Local energies of the spin-½ Heisenberg two-sublattice chain with a staggered field along x

Each cell n ∈ ℤ has spins aₙ and bₙ of length ½ (ħ = 1), and

H = Σₙ [aₙ·bₙ + bₙ·aₙ₊₁ + 0.5 aˣₙ − 0.5 bˣₙ].

Bound the ground-state energy per cell, e, by Barta's inequality with Jastrow functions.

Bounds are rounded outwards (lower ones down, upper ones and ⟨H⟩ up), but a fraction's decimal after ≈ is rounded to the nearest. Gaps come from the printed bounds.

Turning every aₙ by π about z leaves no positive off-diagonal element. The ground state is then nonnegative, so for any ψ > 0, e is an average of the local energy Hψ/ψ per cell over configurations, and at least its minimum. A pattern lists the sites in the order a₁, b₁, a₂, … and repeats.

For ψ = 1 the local energy is 0 on ↑↑, −2 on ↑↓, −1 on ↑↑↑↓, −2/3 on ↑↑↑↑↑↓ and −4/3 on ↑↑↑↓↑↓, and a search of all patterns finds nothing lower than −2.

For ψ = Πₙ u^(2 (aᶻₙbᶻₙ + bᶻₙaᶻₙ₊₁)), lowering aᶻₙ and raising bᶻₙ multiplies ψ by u^(−2bᶻₙ₋₁ + 2aᶻₙ₊₁); lowering bᶻₙ and raising aᶻₙ₊₁, by u^(−2aᶻₙ + 2bᶻₙ₊₁); lowering aᶻₙ, by u^(−2bᶻₙ₋₁ − 2bᶻₙ); lowering bᶻₙ, by u^(−2aᶻₙ − 2aᶻₙ₊₁) (with the values before the move).

pattern | local energy | at u = 3/4
↑↑ | 0.5 − 0.5u⁻² | −0.3889
↑↓ | −0.5 − 1.5u² | −1.3438
↑↑↑↓ | −0.75 − 0.125(u⁻² + u²) | −1.0425
↑↑↓↓ | −0.5 − 0.5u⁻² | −1.3889
↑↑↓↑↓↓ | −5/6 − (1/6)u⁻² − (1/3)u² | −1.3171

Each piece of the local energy depends on at most four consecutive spins, so a configuration is a path through overlapping words, and the lowest is a cycle. The table shows a few, including the lowest from a search of them all, the pattern ↑↑↓↓, so e ≥ −25/18 ≈ −1.3889.

For ψ = Πₙ u^(2 (aᶻₙbᶻₙ + bᶻₙaᶻₙ₊₁)) v^(2 (aᶻₙaᶻₙ₊₁ + bᶻₙbᶻₙ₊₁)) w^(2 (aᶻₙbᶻₙ₊₁ + bᶻₙaᶻₙ₊₂)), lowering aᶻₙ and raising bᶻₙ multiplies ψ by u^(−2bᶻₙ₋₁ + 2aᶻₙ₊₁) v^(−2aᶻₙ₋₁ + 2bᶻₙ₋₁ − 2aᶻₙ₊₁ + 2bᶻₙ₊₁) w^(−2bᶻₙ₋₂ + 2aᶻₙ₋₁ − 2bᶻₙ₊₁ + 2aᶻₙ₊₂); lowering bᶻₙ and raising aᶻₙ₊₁, by u^(−2aᶻₙ + 2bᶻₙ₊₁) v^(−2bᶻₙ₋₁ + 2aᶻₙ − 2bᶻₙ₊₁ + 2aᶻₙ₊₂) w^(−2aᶻₙ₋₁ + 2bᶻₙ₋₁ − 2aᶻₙ₊₂ + 2bᶻₙ₊₂); lowering aᶻₙ, by u^(−2bᶻₙ₋₁ − 2bᶻₙ) v^(−2aᶻₙ₋₁ − 2aᶻₙ₊₁) w^(−2bᶻₙ₋₂ − 2bᶻₙ₊₁); lowering bᶻₙ, by u^(−2aᶻₙ − 2aᶻₙ₊₁) v^(−2bᶻₙ₋₁ − 2bᶻₙ₊₁) w^(−2aᶻₙ₋₁ − 2aᶻₙ₊₂).

pattern | local energy | at u = 5/8, v = 8/9, w = 24/25
↑↑ | 0.5 − 0.5u⁻²v⁻²w⁻² | −1.2578
↑↓ | −0.5 − u²v⁻⁴w⁴ − 0.5u²v⁻²w² | −1.2593
↑↑↑↓ | −0.125(u⁻²v²w⁻² + u²v²w²) − 0.25v⁻² − 0.5w² | −1.0871
↑↑↓↓ | −0.5(u⁻²v⁴ + v²) | −1.1942
↑↑↓↑↓↓↑↓ | −0.5 − 0.5w⁻² − 0.25(u²w⁻⁴ + u²w⁻²) | −1.2635

With words of eight spins, the search finds no cycle below the pattern ↑↑↓↑↓↓↑↓, so e ≥ −1.2635.

A matrix-product state of bond dimension 16 gives e ≤ −1.22112. Each row below optimizes one factor for every product of z components of its type and of even degree. Distances count places in the order above. The factors printed above were simplified, so a row of the same type can do better. A gap is the distance to −1.22112 as a fraction of |e| ≈ 1.22112.

products | factors | e ≥ | gap | some lowest patterns | ⟨H⟩ in ψ | time
pairs, distance ≤ 1 | 2 | −1.367 | 12% | ↓↑, ↑↑↓↓, ↑↓↓↑ | −1.186 | 0.02 s
pairs, distance ≤ 2 | 4 | −1.311 | 7.4% | ↑↓, ↓↑, ↑↑↓↓ | −1.2166 | 0.01 s
pairs, distance ≤ 3 | 6 | −1.255 | 2.8% | ↑↑, ↑↓, ↓↑ | −1.2198 | 0.03 s
pairs, distance ≤ 4 | 8 | −1.254 | 2.7% | ↑↑, ↑↓, ↓↑ | −1.2199 | 0.03 s
pairs, distance ≤ 5 | 10 | −1.250 | 2.4% | ↑↑, ↑↓, ↓↑ | −1.2198 | 0.1 s
pairs, distance ≤ 6 | 12 | −1.250 | 2.4% | ↑↑, ↑↓, ↓↑ | not computed | 0.5 s
degree ≤ 4, distance ≤ 3 | 8 | −1.250 | 2.4% | ↑↓, ↓↑, ↑↑↓↓↑↓ | −1.22018 | 0.03 s
degree ≤ 4, distance ≤ 4 | 16 | −1.236 | 1.2% | ↑↑, ↑↓, ↓↑ | −1.22099 | 0.08 s

So local energies and that state give −1.236 ≤ e ≤ −1.22112. The lower bound comes from the optimized factors of the row “degree ≤ 4, distance ≤ 4”, by a separate certificate that is not printed. For comparison, locally translation-invariant density matrices on seven spins give e ≥ −1.22137 (0.3 s), a gap of 0.00025, which is 60 times narrower than the 0.01488 of local energies. Altogether, with those density matrices, −1.22137 ≤ e ≤ −1.22112.